Effective mass along ∇z from the ground state's density, in a tetragonal lattice with space group P4₃22

In the infinite continuum, H = −∇² + (∇²√ρ)/√ρ has ground state √ρ, where

ρ = 1 − 0.15 C₁ − 0.4 C₂
C₁ = cos x + cos y
C₂ = sin x sin z + sin y cos z

The coordinates are the phases of the reciprocal basis vectors, in which ∇² = ∂x² + ∂y² + 0.25∂z². For small k along ∇z the lowest band is φ|k|². Bound φ = m/m*, which is also a mean-field condensate's superfluid fraction at this density.

Bounds are rounded outwards (lower ones down, upper ones up). Percentages come from the printed numbers.

For periodic u, the state √ρ exp(iκ(z + u)) has energy κ²J, where J = ⟨ρ|∇(z + u)|²⟩ is a mean over the cell. The best u is exact to order κ², so φ = min J/0.25. Subdividing the cell proves 0.35 ≤ ρ ≤ 1.65, so φ ≥ 0.35. By Cauchy–Schwarz, any conserved current also gives a lower bound. A uniform one gives φ ≥ 1/⟨1/ρ⟩ ≥ 0.88, and straight streamlines (Leggett) the mean of each line's harmonic mean, φ ≥ 0.91. At fixed z, ρ averages to 1, so no u(z) improves on φ ≤ 1.

Any u has a residual r = ∇·ρ∇(z + u), and correcting it would lower J by exactly ⟨r (−∇·ρ∇)⁻¹ r⟩. Replacing ρ there by its extremes puts the minimum between J − R/0.35 and J − R/1.65, where R = ⟨r (−∇²)⁻¹ r⟩. These five waves are needed, with −∇²f = tf:

wave | t | mean square
f₁ = sin x cos z − sin y sin z | 1.25 | 1/2
f₂ = cos x sin y sin z − sin x cos y cos z | 2.25 | 1/4
f₃ = sin x sin y cos 2z | 3 | 1/8
f₄ = sin 2x cos z − sin 2y sin z | 4.25 | 1/2
f₅ = cos 2x sin 2z − cos 2y sin 2z | 5 | 1/2

∇z·∇C₁ = 0 and ∇z·∇C₂ = 0.25 f₁. So u = 0 has r = −0.1 f₁ and R = 0.1²×(1/2)/1.25 ≈ 0.004000, giving 0.954 ≤ φ ≤ 0.991. Next vary u in f₁.

−∇·(C₁∇f₁) = −(5/4) f₂ + (9/8) f₄
−∇·(C₂∇f₁) = (3/2) f₃ − (5/8) f₅

With coefficient c₁, J = 0.25 + 0.1 c₁ + 0.625 c₁². Near its minimum, u = −0.08 f₁ has J ≈ 0.24600 and
r = 0.015 f₂ − 0.048 f₃ − 0.0135 f₄ + 0.02 f₅.
Then R ≈ 0.000182 (53% from f₃, 22% from f₅, 14% from f₂ and the rest from f₄), so 0.9819 ≤ φ ≤ 0.9836. The best u has the symmetry of ∇z·∇ρ, and all such waves up to a cutoff give:

symmetrized waves in u | J/0.25 ≤ | φ ≥ | φ ≤ | width/(1 − φ) | time
1 with t ≤ 1.25 | 0.9841 | 0.9819 | 0.9836 | 10% | 0.8 ms
3 with t ≤ 2.25 | 0.9839 | 0.9820 | 0.9836 | 9.5% | 0.7 ms
8 with t ≤ 4.25 | 0.98340 | 0.98282 | 0.98328 | 2.7% | 0.9 ms
20 with t ≤ 7.25 | 0.983178 | 0.983147 | 0.983172 | 0.15% | 1 ms
46 with t ≤ 13 | 0.9831662 | 0.9831632 | 0.9831656 | 0.014% | 1 ms
103 with t ≤ 21.25 | 0.98316496 | 0.98316478 | 0.98316493 | 0.00089% | 2 ms

So 1.01712334 ≤ m*/m ≤ 1.01712350. Second order in ρ − 1 gives 1 − 0.004000/0.25, which is provably too high, by about 5.0% of 1 − φ. Along ∇x, φ lies in [0.9541, 0.9542], so that direction is heavier.

Changing the modulation gives:

ρ | second order | certified φ
1 − 0.075 C₁ − 0.2 C₂ | 0.9960 | [0.9959, 0.9960]
1 − 0.4 C₂ | 0.9840 | [0.9834, 0.9835]
1 − 0.15 C₁ | 1 | 1